SU(4) electrons at fillings 1/2, 4/5 and 4/3 of the lowest Landau level, with Yukawa repulsion

Electrons with four degenerate flavours on the infinite plane are confined to the lowest Landau level, with ν particles per flux quantum. Lengths are in magnetic lengths ℓ, and energies in e²/ℓ. The pair potential is v(r) = exp(−0.2r)/r, with transform v̂(k) = 2π/√(k² + 0.04). We bound ε, the least interaction energy per particle less the uniform mean field, over all flavour states, in this projected model.

Bounds are rounded outwards: lower ones and their terms down, and upper ones (the trial states' energies) up. Gaps and percentages come from the printed numbers.

The guiding centres Rⱼ have a structure factor s = ⟨|Σⱼ exp(ik·Rⱼ)|²⟩/N ≥ 0, averaged over angles and without the mean density's peak. Write x = k² and [f] = ∫s f exp(−x/2) dx. A particle has on average aₘ = 2ν − 2(−1)ᵐ + [Lₘ] ≥ 0 partners of relative angular momentum m, with Laguerre's Lₘ(x). Swapping a pair's flavours gives −(−1)ᵐ, so the SU(4) generators' structure factor, also nonnegative, has moments [Lₘ]′ = 15/2 − (5/4)aₘ for even m and −15/2 + (3/4)aₘ for odd m. With U = v̂/(4π), ε = ε₀ + [U]/2, where ε₀ = −½∫U exp(−x/2) dx = −0.53798, rounded down. Since s ≥ 0, any W ≤ U has [W] ≤ [U], and any Y ≥ 0 has [Y] ≥ 0. A certificate is a W whose moment the constraints bound from below. Interval arithmetic proves each inequality for all x > 0.

ν = 1/2.
W = 0.34L₀ + 0.031L₁ = 0.371 − 0.031x ≤ U

x | 0.5 | 1 | 2 | 4 | 7 | 10 | 15
U | 0.6804 | 0.4903 | 0.3501 | 0.2488 | 0.1884 | 0.1578 | 0.1289
W | 0.3555 | 0.3400 | 0.3090 | 0.2470 | 0.1540 | 0.0610 | −0.0940

So [W] = 0.618 − 0.742ν + 0.34a₀ + 0.031a₁, and ε ≥ −0.5380 + 0.1235 = −0.4145.

ν = 4/5.
W = 0.191575L₀ − 0.000075L₁ − 0.000125L₂ + 0.0013L₃ = 0.192675 − 0.003575x + 0.003775x²/2 − 0.0013x³/6 ≤ U
Y = 0.0001L₀ − 0.0001L₁ + 0.0001L₂ = 0.0001 − 0.0001x + 0.0001x²/2 ≥ 0

x | 0.5 | 1 | 2 | 3 | 4 | 7.7 | 10 | 15
U | 0.6804 | 0.4903 | 0.3501 | 0.2868 | 0.2488 | 0.1797 | 0.1578 | 0.1289
W | 0.1913 | 0.1908 | 0.1913 | 0.1931 | 0.1947 | 0.1781 | 0.1290 | −0.1675
Y | 0.0001 | 0.0001 | 0.0001 | 0.0003 | 0.0005 | 0.0023 | 0.0041 | 0.0099

So [W] − [Y]′ = 0.3782 − 0.38535ν + 0.1917a₀ + 0.0013a₃, and ε ≥ −0.53798 + 0.03496 = −0.50302.

ν = 4/3. No short certificate was found that gains much.

Upper bounds come from Hartree–Fock states with full flavours and one partly filled. Uniform occupation f of a flavour gives its particles fε₀. One crystal that converged poorly is left out.

State | ν = 1/2 | ν = 4/5 | ν = 4/3
uniform occupation | −0.268 | −0.4303 | −0.448
stripes | −0.350 (period 4) | −0.4556 (period 4.9) | −0.473 (period 4.3)
triangular Wigner crystal | −0.358 | −0.4632 (of holes) | −0.479
triangular crystal of 2-particle bubbles | −0.351 | – | −0.470

Optimized lower bounds follow, first from the pair constraints up to a given m, and last with one group of them left out.

Constraints | ν = 1/2 | ν = 4/5 | ν = 4/3 | Time
s ≥ 0 alone | −0.538 | −0.5380 | −0.538 | –
m ≤ 1 | −0.414 | −0.5065 | −0.538 | 0.03 s
m ≤ 3 | −0.414 | −0.5020 | −0.538 | 0.04 s
m ≤ 5 | −0.414 | −0.5007 | −0.538 | 0.05 s
m ≤ 7 | −0.414 | −0.5007 | −0.538 | 0.07 s
m ≤ 11 | −0.414 | −0.5006 | −0.538 | 0.1 s
m ≤ 15 | −0.414 | −0.5006 | −0.538 | 0.2 s
m ≤ 19 | −0.413 | −0.5006 | −0.538 | 0.2 s
m ≤ 18 without aₘ ≥ 0 | −0.538 | −0.5380 | −0.538 | –
m ≤ 19 without the flavour channel | −0.413 | −0.5006 | −0.538 | –

With gaps relative to the best trial energy:
At ν = 1/2, −0.413 ≤ ε ≤ −0.358 (15%); at maximal polarization, the pair constraints of the one partly filled flavour give ε ≥ −0.410.
At ν = 4/5, −0.5006 ≤ ε ≤ −0.4632 (8.1%); at maximal polarization, the pair constraints of the one partly filled flavour give ε ≥ −0.4664.
At ν = 4/3, −0.538 ≤ ε ≤ −0.479 (12%); at maximal polarization, the pair constraints of the one partly filled flavour give ε ≥ −0.488.

The first amplitudes at the relaxations' optima are uncertified, and 0 means under 0.0005. They're left out for ν = 4/3.

m | 0 | 1 | 2 | 3 | 4 | 5 | 6 | 7
pseudopotential Vₘ | 0.717 | 0.287 | 0.185 | 0.137 | 0.108 | 0.0889 | 0.0750 | 0.0644
ν = 1/2: aₘ with pair constraints | 0 | 0 | 0.19 | 4.69 | 1.06 | 0 | 0 | 0
in the best trial state | 0 | 1.17 | 0 | 2.58 | 0 | 1.99 | 0 | 1.50
ν = 4/5: aₘ with pair constraints | 0 | 1.13 | 4.79 | 0 | 0 | 0 | 3.29 | 6.40
in the best trial state | 0 | 3.00 | 0 | 3.04 | 0 | 3.18 | 0 | 3.35